Free energy of the general five-state clock model on the triangular lattice

The infinite triangular lattice has a site at each integer (x,y). Bonds join sites that differ by (1,0), (0,1) or (1,−1). Each site has an arrow at 0 to 4 times 72°. δᵢⱼ is 1 for parallel arrows, aᵢⱼ is 1 for arrows 72° apart, and both are otherwise 0. The Boltzmann weight has a factor (5/6)^δᵢⱼ · 2^aᵢⱼ for each bond. Z sums these weights on a box of N sites with free boundaries. Bound p = lim (ln Z)/N, which is −βf per site.

Bounds are rounded outwards (lower ones down, upper ones up). Gaps and percentages come from the printed numbers.

The best product state found is uniform. By Gibbs–Bogoliubov, p is at least any state's entropy plus its mean log weight, here ln 5 + (3/5) ln(5/6) + (6/5) ln 2, so p ≥ 2.3318.

Order the sites by y, then x, and write the weight as a product of one factor W per site, which depends on that site and on a few earlier ones, its shield. Summing over the last site turns its W into a number R(shield), and so on backwards, so each site multiplies Z by between min R and max R. Moving a positive factor from some sites in one W to their translates in another leaves p unchanged, and can make R more even. Site 0 is the origin, and its shield is the first k of 1, 2, … = (−1,0), (1,−1), (0,−1), (2,−1), (3,−1), (−2,0), (4,−1). Shield states are listed up to rotations and reflections of all the spins together.

With nothing moved, only the sites that interact with site 0 matter.
W = (5/6)^(δ₀₁ + δ₀₂ + δ₀₃) · 2^(a₀₁ + a₀₂ + a₀₃), so R(000) = 125/216 + 2×8 + 2 = 4013/216, R(001) = R(010) = R(011) = 25/18 + 10/3 + 2 + 1 + 4 = 211/18, R(002) = R(020) = R(022) = 25/36 + 8 + 5/6 + 2 + 4 = 559/36, R(012) = R(014) = R(021) = 2×5/3 + 10/3 + 2×2 = 32/3, R(013) = R(023) = R(024) = 2×5/3 + 2×4 + 5/6 = 73/6.
Hence 32/3 ≤ e^p ≤ 4013/216, and 2.367 ≤ p ≤ 2.923.

At k = 3, move factors from 1,3 to 0,2 and 2,3 to 0,1.
W = (5/6)^(δ₀₁ + δ₀₂ + δ₀₃) · 2^(a₀₁ + a₀₂ + a₀₃) · (11/10)^(δ₀₁ + δ₀₂ − δ₁₃ − δ₂₃) · (8/9)^(a₀₁ + a₀₂ − a₁₃ − a₂₃), so R(000) = 12.68, R(001) = 2.13 + 3.33 + 2.53 + 1.27 + 4.00 = 13.26, R(002) = 13.16, R(010) = R(011) = 1.39 + 3.33 + 1.82 + 1.02 + 3.64 = 11.20, R(012) = R(014) = 11.42, R(013) = 11.20, R(020) = R(022) = 12.12, R(021) = 12.47, R(023) = R(024) = 12.32.
Hence, rounding outwards, 11.19 ≤ e^p ≤ 13.26, and 2.415 ≤ p ≤ 2.585.

At k = 4, move factors from 1,2 to 0,4; 1,3 to 0,2 and 2,3 to 0,1.
W = (5/6)^(δ₀₁ + δ₀₂ + δ₀₃) · 2^(a₀₁ + a₀₂ + a₀₃) · (12/11)^(δ₀₄ − δ₁₂) · (11/10)^(δ₀₁ + δ₀₂ − δ₁₃ − δ₂₃) · (8/9)^(a₀₁ + a₀₂ − a₁₃ − a₂₃). The 63 sums run from R(0133) = 2×1.630 + 2×3.556 + 0.909 ≈ 11.28 to R(0211) = 2×2.32 + 3.64 + 2×2.25 = 12.78.
Hence, rounding outwards, 11.27 ≤ e^p ≤ 12.78, and 2.422 ≤ p ≤ 2.548.

Next, arbitrary moved factors are optimized for each side separately, the lower one by a local search. The upper bound is then the Markov entropy decomposition, which replaces the entropy per site by that of a site given its shield. Gaps are relative to Δ = p − 2.3318, the gain over uniformly random states, which is 0.162 at the midpoint of the best bounds.
k | shield states | p ≥ | p ≤ | gap/Δ | time
3 | 13 | 2.424 | 2.578 | 95% | 0.06 s
4 | 63 | 2.473 | 2.513 | 25% | 0.08 s
5 | 313 | 2.475 | 2.509 | 21% | 0.1 s
6 | 1,563 | 2.4906 | 2.4968 | 3.8% | 0.6 s
7 | 7,813 | 2.4911 | 2.4964 | 3.3% | 9 s

Adding (−2,0) at k = 6 divides the gap by 5.5, while adding (4,−1) at k = 7 removes 15% of it. The Bethe approximation, 2.5466, lies 31% of Δ above the best upper bound. At k = 5, the upper bound is 2.923 with nothing moved, no better with one-site factors, 2.511 with pairs and 2.509 with triples, as with all factors.

The local distribution that attains the k = 7 upper bound has, uncertified, ⟨δᵢⱼ⟩ = 0.153 and ⟨aᵢⱼ⟩ = 0.528, against 0.200 and 0.400 in the product state. With the weight 2^(aᵢⱼ) changed to w^(aᵢⱼ), w = 20/11 gives p ≤ 2.3471 and w = 11/5 gives p ≤ 2.6492. As p is convex in ln w, with slope 3⟨aᵢⱼ⟩, chords to p ≥ 2.4911 prove 0.503 ≤ ⟨aᵢⱼ⟩ ≤ 0.553, averaged over bonds.